The best order of 7 unequal inverse-square repellers in a quartic well

7 classical particles move on the x axis: 3 of kind A (charge q = 1, trap energy 0.25x⁴) and 4 of kind B (charge q = 9, trap energy 2.25x⁴). A pair at distance r adds qq′/r². Find the order in the ground state, and enclose its energy E₀.

Bounds, including the cost of other orders, are rounded outwards (lower ones down, upper ones up), and the closest rival's energy down and its slack up. Percentages come from the printed bounds.

In a fixed order each pair energy is convex in x′ − x, so it lies above its tangent at trial positions, a constant force 2qq′/r³. The particles then decouple. With G the net force on one from the others, minimizing qx⁴/4 − Gx gives E ≥ E_trial − Σ [qx⁴/4 − Gx + ¾(G⁴/q)^(1/3)] for that whole order. Take AABBBBA at −3.08, −2.61, −1.8, −0.54, 0.74, 2, 2.93. For each later particle, a row gives the distance, the pair energy and the force on that particle.
A₁ | 0.47, 4.527, 19.264 | 1.28, 5.493, 8.583 | 2.54, 1.395, 1.098 | 3.82, 0.617, 0.323 | 5.08, 0.349, 0.137 | 6.01, 0.028, 0.009
A₂ | 0.81, 13.717, 33.87 | 2.07, 2.1, 2.029 | 3.35, 0.802, 0.479 | 4.61, 0.423, 0.184 | 5.54, 0.033, 0.012
B₃ | 1.26, 51.02, 80.985 | 2.54, 12.555, 9.886 | 3.8, 5.609, 2.952 | 4.73, 0.402, 0.17
B₄ | 1.28, 49.438, 77.248 | 2.54, 12.555, 9.886 | 3.47, 0.747, 0.431
B₅ | 1.26, 51.02, 80.985 | 2.19, 1.877, 1.714
B₆ | 0.93, 10.406, 22.378
particle | G | qx³ | slack
A₁ | −29.414 | −29.218 | 0.000673
A₂ | −17.31 | −17.78 | 0.00543
B₃ | −51.54 | −52.488 | 0.00516
B₄ | −3.453 | −1.417 | 0.209
B₅ | 5.237 | 3.647 | 0.0784
B₆ | 71.766 | 72 | 0.000254
A₇ | 24.714 | 25.154 | 0.00377
The rows' pair energies sum to 12.409 + 17.075 + 69.586 + 62.74 + 52.897 + 10.406, and the trap adds 113.010. The minimum for AABBBBA is therefore in [337.82, 338.13].

trial for AABBBBA | lower | upper | gap/E₀
equal spacing 1 from −3.3, matched to the equilibrium | 168 | 400 | 69%
equilibrium rounded to 0.1 | 308 | 340 | 9.5%
equilibrium rounded to 0.01 | 337.82 | 338.13 | 0.092%
equilibrium rounded to 0.001 | 338.1142 | 338.1174 | 0.00095%

The closest rival, ABBABBA, taken at −2.938, −2.016, −0.774, 0, 0.774, 2.016, 2.938, has the unbalanced forces 0.03, −0.125, 0.204, 0, −0.204, 0.125, −0.03, so it can't go below its energy less its slack, 339.611 − 0.003 = 339.608. Certifying all 19 orders (up to reflection) at their equilibria, in interval arithmetic, took 0.05 s. The table has the lowest 14 and the highest two.
rank | order | spacings | E, at least
1 | AABBBBA | 0.47, 0.81, 1.26, 1.29, 1.26, 0.93 | 338.1172
2 | ABBABBA | 0.92, 1.24, 0.77, 0.77, 1.24, 0.92 | 339.61
3 | ABABBBA | 0.92, 0.76, 0.76, 1.27, 1.25, 0.92 | 340.54
4 | AABBABB | 0.47, 0.80, 1.24, 0.77, 0.77, 1.25 | 344.36
5 | AABBBAB | 0.47, 0.80, 1.24, 1.27, 0.76, 0.76 | 345.22
6 | AABABBB | 0.47, 0.80, 0.75, 0.76, 1.26, 1.25 | 345.22
7 | AAABBBB | 0.44, 0.40, 0.75, 1.25, 1.28, 1.26 | 346.43
8 | ABBABAB | 0.92, 1.23, 0.76, 0.76, 0.75, 0.75 | 347.02
9 | ABABABB | 0.91, 0.75, 0.75, 0.76, 0.76, 1.24 | 347.11
10 | ABABBAB | 0.91, 0.75, 0.75, 1.25, 0.75, 0.76 | 347.82
11 | ABBAABB | 0.92, 1.22, 0.72, 0.38, 0.72, 1.23 | 349.72
12 | ABAABBB | 0.91, 0.71, 0.37, 0.71, 1.25, 1.24 | 351.48
13 | ABBBAAB | 0.92, 1.23, 1.25, 0.71, 0.37, 0.71 | 351.49
14 | BABABAB | 0.75, 0.74, 0.75, 0.75, 0.74, 0.75 | 354.64
18 | BBAAABB | 1.21, 0.69, 0.35, 0.35, 0.69, 1.21 | 362.26
19 | BAAABBB | 0.68, 0.35, 0.35, 0.68, 1.23, 1.23 | 364.71
The first equilibrium's energy is at most 338.1173. So 338.1172 ≤ E₀ ≤ 338.1173, and the ground state is AABBBBA. Any inequivalent order costs at least 1.4 more, about 0.41% of E₀.